Cutting a C₁₄H₁₄ hydrocarbon with one hexagon into fragments: lower bounds in the extended Hubbard model

The molecule is C₁₄H₁₄, with the SMILES C=CC=CC1=C(C=C)C(=C)C(=C)C=C1. Its 14 carbons, numbered in that order, have one π orbital each, and the 14 bonds are 1–2–…–8, 9–10, 11–12, 13–14, 5–14, 6–9, 9–11 and 11–13. The Hamiltonian is H = −t Σ hᵢⱼ + U Σ nᵢ↑nᵢ↓ + V Σ (nᵢ − 1)(nⱼ − 1), where hᵢⱼ = Σσ (c†ᵢσ cⱼσ + h.c.) hops along a bond. Here t = 1, U = 4 and V = 1 on the bonds, so energies are in units of t.

We bound E₀, the lowest energy of this finite lattice model with 14 π electrons, using interacting pieces of at most six atoms.

Bounds are rounded outwards (lower ones down, upper ones up). Gaps and percentages come from the printed numbers.

From above, the best determinant found, which breaks spin symmetry with |n↑ − n↓| up to 0.82, gives −7.977 and a matrix-product state of bond dimension 200 gives E₀ ≤ −9.357, with a hopping energy of −14.7. For a lower bound, put xᵢ = nᵢ − 1 and qᵢ = xᵢ²/2. Since Σxᵢ = 0, the on-site terms equal 4Σqᵢ. If H is cut into pieces, E₀ is at least the sum of their lowest eigenvalues, each taken over all electron numbers N and spins S (Anderson's bound).

Start with the bonds. Each term is shared equally among those of the 14 pieces that contain it. Like pieces share a row.

piece | how many | N, S | energy ≥
−h₁₂ + 4q₁ + 2q₂ + x₁x₂ | 2 | 2, 0 | −1.2361
−h₂₃ + 2(q₂ + q₃) + x₂x₃ | 3 | 2, 0 | −1.5616
−h₄₅ + 2q₄ + (4/3)q₅ + x₄x₅ | 4 | 2, 0 | −1.6943
−h₅₆ + (4/3)(q₅ + q₆) + x₅x₆ | 3 | 2, 0 | −1.8403
−h₉,₁₀ + (4/3)q₉ + 4q₁₀ + x₉x₁₀ | 2 | 2, 0 | −1.3334

So E₀ ≥ −2×1.2361 − 3×1.5616 − 4×1.6943 − 3×1.8403 − 2×1.3334 = −22.1219. The pieces' ground states disagree: ⟨q₉⟩ is 0.154 in {9, 10} but 0.229 in {9, 11} (the trial state has 0.150). Moving a little of a term to the piece where it contributes the higher energy raises the sum.

The next table tunes the shares, then adds a free-electron piece that spans the whole graph (its minimum is −Σ|one-electron levels|), and then lets overlapping pieces trade terms Sᵢ·Sⱼ, xᵢxⱼ and longer hops that cancel in the sum. A piece that lies inside a larger one is dropped. A linking piece is a bond that those rings miss, with its neighbours if that makes at most six.

pieces | how many | atoms in each | equal | tuned | free piece | trades | gap/hopping energy | seconds
bonds | 14 | 2 | −22.13 | −21.87 | −15.16 | −15.16 | 39% | 1.9
stars (an atom and its neighbours) | 10 | 3–4 | −12.58 | −10.66 | −10.66 | −10.65 | 8.8% | 2.9
connected triples | 18 | 3 | −14.23 | −12.39 | −11.95 | −11.89 | 17% | 6.7
hexagons with linking pieces | 7 | 4–6 | −12.51 | −10.32 | −10.32 | −10.16 | 5.5% | 14
connected sets of four | 27 | 4 | −14.26 | −10.53 | −10.53 | −10.29 | 6.3% | 34
bonds with all their neighbours | 10 | 4–6 | −12.53 | −10.27 | −10.27 | −10.01 | 4.4% | 27

For the bonds with all their neighbours, the three steps remove 71%, 0% and 8% of the equal shares' gap.

Here is a whole certificate on the bonds with all their neighbours, with the shares from the column “tuned” rounded. Two pieces are left with no terms. A piece's slack is its mean in the trial state less its bound.

piece | copies | N, S | energy ≥ | slack
−h₁₂ − 0.95h₂₃ − 0.45h₃₄ + 4q₁ + 3.9q₂ + 2.95q₃ − 0.6q₄ + x₁x₂ + 0.95x₂x₃ | 1 | 4, 0 | −1.923 | 0.068
−0.05(h₂₃ + h₄₅) − 0.1h₃₄ + 0.1q₂ + 0.3q₃ + 0.45q₄ − 0.05q₅ + 0.05(x₂x₃ + x₄x₅) + 0.1x₃x₄ | 1 | 4, 0 | −0.165 | 0.030
−0.45h₃₄ − 0.75h₄₅ − 0.3h₅₆ − 0.25h₅,₁₄ + 0.75q₃ + 4q₄ + 2.05q₅ + 0.05q₆ + 0.15q₁₄ + 0.9x₃x₄ + 0.5x₄x₅ + 0.3x₅x₆ + 0.45x₅x₁₄ | 1 | 4, 0 or 6, 0 | −1.269 | 0.225
−0.2h₄₅ − 0.25h₅₆ − 0.75h₅,₁₄ − 0.55h₁₃,₁₄ + 0.15q₄ + 1.95q₅ + 0.1q₆ + 0.8q₁₃ + 3.45q₁₄ + 0.45x₄x₅ + 0.3x₅x₆ + 0.55x₅x₁₄ + 0.6x₁₃x₁₄ | 1 | 5, 1/2 | −1.334 | 0.210
−0.2h₅₆ − 0.8h₆₇ − 0.15h₆₉ − h₇₈ + 1.5q₆ + 3.9q₇ + 4q₈ + 0.1q₉ + 0.2x₅x₆ + 0.55x₆x₇ + 0.3x₆x₉ + x₇x₈ | 1 | 5, 1/2 | −1.623 | 0.092
−0.25h₅₆ − 0.2h₆₇ − 0.8h₆₉ − 0.95h₉,₁₀ − 0.45h₉,₁₁ + 0.05q₅ + 2.35q₆ + 0.1q₇ + 3.75(q₉ + q₁₀) − 0.1q₁₁ + 0.2x₅x₆ + 0.45(x₆x₇ + x₉x₁₁) + 0.7x₆x₉ + 0.9x₉x₁₀ | 1 | 6, 0 | −1.776 | 0.151
−0.05(h₆₉ + h₉,₁₀ + h₉,₁₁ + h₁₁,₁₂ + h₁₁,₁₃) + 0.3q₉ + 0.25q₁₀ + 0.2q₁₁ + 0.15q₁₂ + 0.1(x₉x₁₀ + x₉x₁₁) + 0.05(x₁₁x₁₂ + x₁₁x₁₃) | 1 | 6, 0 | −0.192 | 0.026
−0.5h₉,₁₁ − 0.95(h₁₁,₁₂ + h₁₁,₁₃) − 0.45h₁₃,₁₄ − 0.15q₉ + 3.9q₁₁ + 3.85q₁₂ + 3.2q₁₃ + 0.4q₁₄ + 0.45x₉x₁₁ + 0.95(x₁₁x₁₂ + x₁₁x₁₃) + 0.4x₁₃x₁₄ | 1 | 4, 0 or 6, 0 | −2.008 | 0.131

So E₀ ≥ −1.923 − 0.165 − 1.269 − 1.334 − 1.623 − 1.776 − 0.192 − 2.008 = −10.290. The slacks add up to 0.933, which is this certificate's gap, and 24% of that lies in the piece on {3, 4, 5, 6, 14}. The best entry in the table of all the cuts gives −10.01 ≤ E₀ ≤ −9.357.